Delsarte–Yudin bounds for 27 particles on the sphere S⁴ with the double-Gaussian potential exp(−0.6r²) − 0.25 exp(−0.15r²)

N = 27 classical particles lie on the unit sphere in ℝ⁵, and r is the chord between two. The energy E sums exp(−0.6r²) − 0.25 exp(−0.15r²) over all 351 pairs, and E₀ is its minimum. Particles may coincide.

Bounds, including those on the energy's second difference in N, are rounded outwards (lower ones down, upper ones up). Gaps and the slack on the trial come from the printed bounds, and shares of the slack are rounded so that they add up.

Write exp(−0.6r²) − 0.25 exp(−0.15r²) as f(t), with t = x·y = 1 − r²/2. The zonal polynomials of S⁴ are P₁ = t, P₂ = (5t² − 1)/4, P₃ = (7t³ − 3t)/4, P₄ = (21t⁴ − 14t² + 1)/8, P₅ = (33t⁵ − 30t³ + 5t)/8, … By the addition theorem, each structure factor S_k = 1 + (2/27) Σ_pairs P_k(t) is a sum of squares. For h = Σ c_k P_k,
E = 364.5 c₀ − 13.5 h(1) + Σ_pairs (f − h) + 13.5 Σ_(k≥1) c_k S_k,
so E₀ ≥ 364.5 c₀ − 13.5 h(1) if h ≤ f and c₁, c₂, … ≥ 0. Numerically f = 0.160 + 0.344 P₁ + 0.181 P₂ + 0.0524 P₃ + 0.0105 P₄ + 0.00159 P₅ + 0.000194 P₆ + (1.99×10⁻⁵) P₇ + (1.75×10⁻⁶) P₈ + … No coefficient with 1 ≤ k ≤ 20 is below −10⁻⁵.

Linear programs find h, and interval arithmetic proves h ≤ f. The dual optimum (uncertified) gives a particle w partners at each contact point t, and its first negative S_k shows the least degree worth trying next.
degree | t (w) with w ≥ 0.01 | f(t) | lower bound | next S_k ≤ −0.002 (k ≤ 20) | seconds
1 | −0.038 (26) | 0.105 | 36.6 | S₂ = −5.5 | 0.04
2 | −1 (4), 0.136 (22) | −0.046, 0.162 | 45.52 | S₃ = −5.1 | 0.07
3 | −0.509 (11.2), 0.318 (14.8) | 0.005, 0.237 | 48.101 | S₄ = −1.1 | 0.05
4 | −1 (0.79), −0.404 (12), 0.354 (13.2) | −0.046, 0.021, 0.255 | 48.2117 | S₇ = −0.19 | 0.06
7 | −0.983 (0.85), −0.4 (12), 0.354 (13.1) | −0.045, 0.022, 0.255 | 48.2122 | – | 0.06

The best of 300 descents has, numerically, 27 inequivalent sites, with t from −0.858 to 0.528. Its S_k start 2×10⁻⁸, 7.3×10⁻⁶, 7.5×10⁻⁵, 0.0085, 1.7, 1.7, 0.98, 0.63. Its verified energy gives 48.2122 ≤ E₀ ≤ 48.2308. Random positions average 56.153, so the correlation energy (the amount that the upper bound saves) is 7.922. Relative to the correlation energy, the gap is 147% at degree 1, 34% at 2, 1.6% at 3, 0.24% at 4 and 0.23% at 7.

A short certificate is exactly
h = 0.159655 + 0.34317 P₁ + 0.179 P₂ + 0.0498 P₃ + 0.00783 P₄,
with h ≤ f proved on 12 subintervals. It has h(1) = 0.739455 against f(1) = 0.75, so E₀ ≥ 48.2116. Its slack on the trial is 0.0192. From unrounded values, the S_k supply 5.0% of that, including S₄ (4.6%). The table shares out the rest, assigning the trial's pairs to the nearest local minimum of f − h.
t | P₁, P₂, P₃, P₄ | f | h | pairs | share of slack
−1 | −1, 1, −1, 1 | −0.046485 | −0.046485 | 18 | 15.5%
−0.406 | −0.406, −0.044, 0.187, −0.092 | 0.021071 | 0.021070 | 147 | 29.0%
0.354 | 0.354, −0.093, −0.188, −0.053 | 0.254656 | 0.254655 | 186 | 50.5%

The same h gives E₀ ≥ 0.0798275N² − 0.3697275N for every N.
N | lower | upper
25 | 40.6490 | 40.6634
26 | 44.3504 | 44.3663
27 | 48.2116 | 48.2308
28 | 52.2323 | 52.2525
29 | 56.4128 | 56.4337
With the best bounds for 27, this puts E₀(28) − 2E₀(27) + E₀(26) between 0.121 and 0.195.